Which solvable potential comes closest to a Green–Sellin–Zachor potential?

In the continuum in three dimensions, H = −½∇² + V(r) in atomic units, with V(r) = −(1 + 12/(1 + 0.5(e^(2r) − 1)))/r. With n radial nodes, bound the levels (n = 0, ℓ = 3), (n = 2, ℓ = 1), (n = 3, ℓ = 0) and (n = 0, ℓ = 6) by pointwise comparison with solvable potentials. Errors, in brackets, are relative to the binding energy.

Bounds are rounded outwards (lower ones down, upper ones up). Errors and the gap come from the printed numbers; errors marked "under" are worst cases, rounded up.

Let U be V plus the centrifugal term. If U − W ≥ c everywhere, min–max puts each level above c plus W's level, and U − W ≤ c puts it below. Each c is proved in interval arithmetic, for rounded parameters. Only some of the forms tried are listed. On each side the last is the best, leaving aside any that barely improves on a simpler one. Errors are measured from the middle of the node count's interval.

For n = 0, ℓ = 3, U = −(1 + 12/(1 + 0.5(e^(2r) − 1)))/r + 6/r², and a validated node count gives −0.03125419 < E < −0.03125418.
- The Kratzer form, W = ½[s(s − 1)/r² − b/r], has the level ½[−b²/(2n + 2s)²]. With s = 2.72 and b = 1.02: W = 2.3392/r² − 0.51/r and U − W ≥ −0.0164, tightest at r ≈ 15. Adding ½[−(1.02/5.44)²] ≈ −0.01758 gives E ≥ −0.0340 (8.8%).
- The Pöschl–Teller form, W = ½[α²s(s − 1)/sinh²(αr) − α²b(b + 1) sech²(αr)], has the level ½[−α²(b − s − 2n)²] if b > s + 2n. With α = 0.059, s = 2.56 and b = 4.81: W = 0.0069508608/sinh²(0.059r) − 0.04864018705 sech²(0.059r) and U − W ≥ −0.022915, tightest at r ≈ 11 and 22. Adding ½[−(0.059·2.25)²] ≈ −0.008811 gives E ≥ −0.03173 (1.5%).
- The oscillator form, W = ½[s(s − 1)/r² + b²r²], has the level ½[b(4n + 2s + 1)]. With s = 4 and b = 0.0111: W = 6/r² + 0.000061605r² and U − W ≤ −0.07464, tightest at r ≈ 20. Adding ½[0.0111·9] ≈ 0.04995 gives E ≤ −0.0246 (21%).
- Pöschl–Teller, with α = 0.045, s = 4 and b = 9.16: W = 0.01215/sinh²(0.045r) − 0.09422892 sech²(0.045r) and U − W ≤ 0.00002, tightest at r ≈ 18 and ∞. Adding ½[−(0.045·5.16)²] ≈ −0.02696 gives E ≤ −0.0269 (14%).
- Coulomb, with s = 4 and b = 2: W = 6/r² − 1/r and U − W ≤ 0, tightest at r = ∞. Adding ½[−(2/8)²] ≈ −0.03125000 gives E ≤ −0.0312500 (0.013%).
- From above, the search found no gain from moving s away from 4 in the Coulomb form.
The gap is 1.5%. This is how far the two best curves lie from U:
r | 7.9 | 12 | 17 | 24 | 32
probability inside r | 2% | 15% | 48% | 85% | 98%
Pöschl–Teller, below | 0.002130 | 0.000059 | 0.000194 | 0.000036 | 0.001118
Coulomb, above | 4×10⁻⁷ | 8×10⁻¹¹ | under 10⁻¹² | under 10⁻¹² | under 10⁻¹²

For n = 2, ℓ = 1, U = −(1 + 12/(1 + 0.5(e^(2r) − 1)))/r + 1/r², and a validated node count gives −0.09517 < E < −0.09516.
- The Eckart form, W = ½[s(s − 1)α²/sinh²(αr) − bα coth(αr)], has the level ½[−b²/(2n + 2s)² − α²(n + s)²] if b > 2α(n + s)². With α = 0.72, s = 1.77 and b = 21: W = 0.35326368/sinh²(0.72r) − 7.56 coth(0.72r) and U − W ≥ 7.40752, tightest at r ≈ 4.6. Adding ½[−(21/7.54)² − 2.7144²] ≈ −7.56250 gives E ≥ −0.1550 (63%).
- Coulomb, with s = 2 and b = 2: W = 1/r² − 1/r and U − W ≤ 0, tightest at r = ∞. Adding ½[−(2/8)²] ≈ −0.03125 gives E ≤ −0.0312 (67%).

For n = 3, ℓ = 0, U = −(1 + 12/(1 + 0.5(e^(2r) − 1)))/r, and a validated node count gives −0.1316 < E < −0.1315.
- Eckart, with α = 0.78, s = 0.98 and b = 25.4: W = −0.00596232/sinh²(0.78r) − 9.906 coth(0.78r) and U − W ≥ 9.6923, tightest at r ≈ 3.9. Adding ½[−(25.4/7.96)² − 3.1044²] ≈ −9.9097 gives E ≥ −0.218 (66%).
- Coulomb, with s = 1 and b = 2: W = −1/r and U − W ≤ 0, tightest at r = ∞. Adding ½[−(2/8)²] ≈ −0.0313 gives E ≤ −0.031 (76%).

For n = 0, ℓ = 6, U = −(1 + 12/(1 + 0.5(e^(2r) − 1)))/r + 21/r², and a validated node count gives −0.0102040817 < E < −0.0102040816.
- Kratzer, with s = 6.44 and b = 1.71: W = 17.5168/r² − 0.855/r and U − W ≥ −0.00151, tightest at r ≈ 48. Adding ½[−(1.71/12.88)²] ≈ −0.008813 gives E ≥ −0.01033 (1.2%).
- Pöschl–Teller, with α = 0.02, s = 4.7 and b = 8.32: W = 0.003478/sinh²(0.02r) − 0.01550848 sech²(0.02r) and U − W ≥ −0.0076307, tightest at r ≈ 35 and 62. Adding ½[−(0.02·3.62)²] ≈ −0.0026209 gives E ≥ −0.010252 (0.47%).
- Oscillator, with s = 7 and b = 0.00242: W = 21/r² + 0.0000029282r² and U − W ≤ −0.02703, tightest at r ≈ 56. Adding ½[0.00242·15] ≈ 0.01815 gives E ≤ −0.0088 (14%).
- Pöschl–Teller, with α = 0.015, s = 7 and b = 16.2: W = 0.004725/sinh²(0.015r) − 0.031347 sech²(0.015r) and U − W ≤ 0.000168, tightest at r ≈ 53. Adding ½[−(0.015·9.2)²] ≈ −0.009522 gives E ≤ −0.00935 (8.4%).
- Coulomb, with s = 7 and b = 2: W = 21/r² − 1/r and U − W ≤ 0, tightest at r = ∞. Adding ½[−(2/14)²] ≈ −0.010204081633 gives E ≤ −0.01020408163 (under 7×10⁻⁷%).

By these comparisons, the step from (n = 3, ℓ = 0) up to (n = 2, ℓ = 1) is between −0.13 and 0.19, which leaves their order open.